Gap of an XYZ ferromagnet at its factorizing field on the cubic lattice

Spins ½ sit on the cubic lattice (each site has 6 neighbours). H sums a term h over the bonds: P + 3Q, where P projects on |↑↑⟩ − 2|↓↓⟩ and Q on the singlet. Bound the least nonzero level Δ in the limit of large tori.

All bounds are rounded outwards (lower ones down, upper ones up). The percentage width comes from the printed bounds.

In Pauli matrices, h = 1 − (19/20)XX′ − (11/20)YY′ − (1/2)ZZ′ − (3/20)(Z + Z′). The two uniform products of |↑⟩ ± (√2/2)|↓⟩ have zero energy, and overlap by 1/3 per site.

Upper bounds. Call one ground state's spin 0 and the orthogonal spin 1. Then h gives 01 the energy 19/10 and 11 the energy 1/5, with amplitude −11/10 for 01 ↔ 10 and −√2/5 for 01 ↔ 11. Waves of a few flips become orthogonal to both ground states on large tori. One flip spread evenly over all sites costs 6 × 4/5 = 24/5. The normalized uniform waves of one flip and two on bonds have the matrix [[24/5,−2√6/5], [−2√6/5,96/5]], whose lowest level gives Δ ≤ 4.74. Bloch waves of all configurations within 1, 2 moves of one flip (4, 28 per cell, 0.05 s) give 4.74, 4.72, and 99.2% of the best one's weight is on single flips. Allowing up to 4 moves gains nothing in the first 3 digits.

Lower bounds come from H² ≥ γH. In H², products of disjoint bonds are ≥ 0, and adjacent ones obey {h,h′} ≥ −c(h + h′), with c set by the worse parity sector of three spins:
on ↓↑↑, ↑↓↑, ↑↑↓, ↓↓↓: h + h′ = [[17,−15,0,−4], [−15,30,−15,0], [0,−15,17,−4], [−4,0,−4,16]]/10, {h,h′} = [[60,−255,241,−92], [−255,450,−255,120], [241,−255,60,−92], [−92,120,−92,128]]/100, c = 181/170
Also h ≤ h² ≤ 3h. So each bond is left with γ = 1 − 10 × 181/170 ≈ −9.6, which proves nothing.

Knabe's argument squares the star of bonds at each site, which counts each adjacent pair once and each h² twice. The star of 6 has gap ≥ 1.087. Then each bond is left with γ = 1.087 + 1.087 − 3 ≈ −0.83, which proves nothing.
The squares of bonds have gap ≥ 1.26 (a root of 25x³ − 350x² + 1182x − 984). Square each instead, correct the count of h², and pay c for the adjacent pairs left over. Then each bond is left with γ = 4 × 1.26 − 9 − 2 × 181/170 ≈ −6.1, which proves nothing.

A semidefinite program instead splits H² − γH, sharing out its nearby products and each P and Q among clusters so that every cluster's operator is ≥ 0:
clusters added | shapes so far | unknown weights | Δ ≥ | seconds
three connected sites | 2 | 4 | fails (≈ −7.9) | 0.01
a site with its neighbours and all their mutual bonds | 3 | 8 | 0.897 | 0.1
loops of 4 sites | 4 | 12 | 1.81 | 0.2
all connected sets of 4 | 10 | 48 | 1.84 | 0.2
all connected sets of 5 | 33 | 297 | 3.13 | 1
two loops with a common bond, up to 7 sites | 35 | 325 | 4.00 | 1
Without the products of disjoint bonds, the last row would give 0.897.

So 4.00 ≤ Δ ≤ 4.72, a width of 15% of the upper bound.